A moment bootstrap for the Hubbard model on the simple cubic lattice at n = 3/4

Spin-½ electrons move on an infinite three-dimensional lattice. The bond vectors, in the lattice basis, are (1,0,0), (0,1,0), (0,0,1). Each site has six bonds.

  H = −Σ_bonds t T_ij + Σ_sites U d_i,

with T_ij = Σ_σ (c†_iσ c_jσ + h.c.), n_i = n_i↑ + n_i↓ and d_i = n_i↑ n_i↓. Here t = 1 and U = 8. There are n = 3/4 electrons per site, and e is the ground-state energy per site. Which families of operators raise the lower bound on e most?

Bounds on e are rounded outwards (lower ones down, upper ones up). Gaps and percentages come from the rounded bounds.

For any operators O_a, the matrix ⟨O_a† O_b⟩ is positive semidefinite. The expectation values (moments) of a ground state averaged over the symmetries of H obey this. So the least energy of all symmetric moments that do, and that have the given density, is a lower bound, which a sum of squares certifies. Sites are named by position, so 100 is the site at (1,0,0). The equation of motion
  [c↑(111), H] = −[c↑(011) + c↑(101) + c↑(110) + c↑(112) + c↑(121) + c↑(211)] + 8 n↓(111) c↑(111)
suggests which O to try.

Positive density matrices on single bonds, kept throughout, give e ≥ −3.6623. At that optimum the amplitudes g = ⟨c†_i↑ c_j↑⟩ around a site have Σg² = 6 × 0.3622² ≈ 0.787, above Pauli's limit ⟨n↑⟩(1 − ⟨n↑⟩) = 0.375 × 0.625 ≈ 0.234. Operators are taken from windows: those of radius 0 to 2, counted in bonds, around the sites 000 001 hold 2, 12 and 38 sites. Taking as O every c_i and c†_i in the largest window gives −2.0480. That optimum has Σg² = 6 × 0.172² ≈ 0.178. The site is empty, spin up, spin down or doubly occupied with probabilities 0.25224, 0.37276, 0.37276 and 0.00224, for which Cauchy–Schwarz allows 0.37276(√0.25224 + √0.00224)² ≈ 0.113, so no state has these moments. Adding b_iσ = (2n_i,−σ − 1)c_iσ gives −1.5496. With windows of radius 0, 1 and 2 this bound is −3.6623, −1.6692 and −1.5496.

Upper bounds come from trial states. Uncorrelated sites, filled at random so as to minimize just the on-site terms, have energy 0. A Hartree–Fock state in a tripled cell (local spins up to 0.29, hardly any net spin) gives e ≤ −0.9476. Separate rods holding 2/3 of the bonds, in matrix-product states of bond dimension 50, give e ≤ −0.8673. A gap is the distance from a lower bound to −0.9476, relative to the energy 0.9476 gained over the uncorrelated sites.

Each round now tries every remaining family and keeps the best. One-site operators fill the window of radius 2, and the others that of radius 1, which has 15 bonds. Here a pair i, j is a bond; l is two bonds from i; ñ_i = n_i − 1; S is the spin. Adjoints and all spin components are included. The 4-site ρ is the density matrix of the sites 000 001 010 011. A ground state also has ⟨[H, O]⟩ = 0, which is tried for number-conserving O of low degree whose equation needs no new moments. Each entry is the rise of the rounded lower bound, in percent of the distance 0.6020 from −1.5496 to the upper bound, and 0 stands for anything under 0.05.
family | new moments at first | round 1 | round 2 | round 3 | round 4 | round 5 | round 6
{n_i, n_i², S_i, c†_i c_j} | 125 | 0 | 0 | 0 | 0 | 0 | 0
{c_i c_i, c_i c_j} | 44 | 0 | 0 | 0 | 0 | 0 | 0
ñ_i c_j | 75 | 4.1 | 2.2 | kept | kept | kept | kept
S_i c_j | 93 | 11.1 | kept | kept | kept | kept | kept
c†_i c_j c_j | 75 | 0.2 | 0.1 | 0.3 | 0.2 | kept | kept
S_i S_j | 24 | 0 | 0 | 0 | 0 | 0 | 0
{c†_i b_j, b†_i b_j} | 175 | 0 | 0 | 0 | 0 | 0 | 0
S_i b_j | 93 | 3.3 | 0.9 | 0.9 | kept | kept | kept
c_i c_l | 57 | 0 | 0 | 0 | 0 | 0 | 0
S_i S_l | 76 | 0 | 0 | 0 | 0 | 0 | 0
4-site ρ | 162 | 0 | 0 | 0 | 0.1 | 0.1 | 0.1
⟨[H, O]⟩ = 0 | 0 | no equations | no equations | no equations | no equations | 0.8 | kept
Once c†_i c_j c_j is in, the gain from ⟨[H, O]⟩ = 0 grows from 0% to 0.8%. Most of what S_i b_j offered in round 1 is also supplied by S_i c_j.

In the ladder each row adds to those above it. The last columns are some uncertified means at one optimum. Sums and limits use their unrounded values.
added | moments | largest matrix | seconds for this solve alone | lower bound | gap | d_i | T_ij | S_i·S_j | Σg² | its Cauchy–Schwarz limit
bonds only | 10 | 4 | <0.1 | −3.6623 | 286% | 0.085 | 1.449 | −0.247 | 0.787 | 0.220
c_i | 24 | 38 | <0.1 | −2.0480 | 116% | 0.002 | 0.689 | −0.372 | 0.178 | 0.113
b_i | 52 | 76 | 0.2 | −1.5496 | 64% | 0.024 | 0.579 | −0.208 | 0.126 | 0.161
S_i c_j | 145 | 106 | 0.5 | −1.4829 | 56% | 0.035 | 0.588 | −0.091 | 0.130 | 0.177
ñ_i c_j | 246 | 136 | 2 | −1.4698 | 55% | 0.036 | 0.587 | −0.099 | 0.129 | 0.178
S_i b_j | 412 | 166 | 3 | −1.4645 | 55% | 0.038 | 0.590 | −0.092 | 0.131 | 0.181
c†_i c_j c_j | 566 | 196 | 5 | −1.4634 | 54% | 0.038 | 0.590 | −0.091 | 0.130 | 0.181
⟨[H, O]⟩ = 0 | 566 | 196 | 6 | −1.4587 | 54% | 0.042 | 0.599 | −0.091 | 0.135 | 0.185
4-site ρ | 675 | 196 | 7 | −1.4578 | 54% | 0.042 | 0.599 | −0.089 | 0.135 | 0.185
all the others at once | 1523 | 242 | 21 | −1.4575 | 54% | 0.042 | 0.599 | −0.089 | 0.134 | 0.185
A spin with six neighbours has Σ_j S_i·S_j ≥ −2. In the row 'c_i', a site holds a spin with probability 0.746, which allows −1.492, yet the sum is −2.230. The later rows respect this to 0.01.

From the bound −1.4578 after round 6, leaving out c_i costs 0.3014; b_i costs 0.1819; S_i c_j costs 0.0568; ñ_i c_j costs 0.0145; c†_i c_j c_j costs 0.0062; S_i b_j costs 0.0052; ⟨[H, O]⟩ = 0 costs 0.0047; 4-site ρ costs 0.0009.

The gap 0.5099 of the best bound splits among the terms of H by the difference of their uncertified means:
term | coefficient per site | mean in the bound | in the best trial state | part of the gap
d_i | 8 | 0.042 | 0.057 | 0.120
T_ij | −3 | 0.599 | 0.469 | 0.390

Result: −1.4575 ≤ e ≤ −0.9476, a gap of 54%.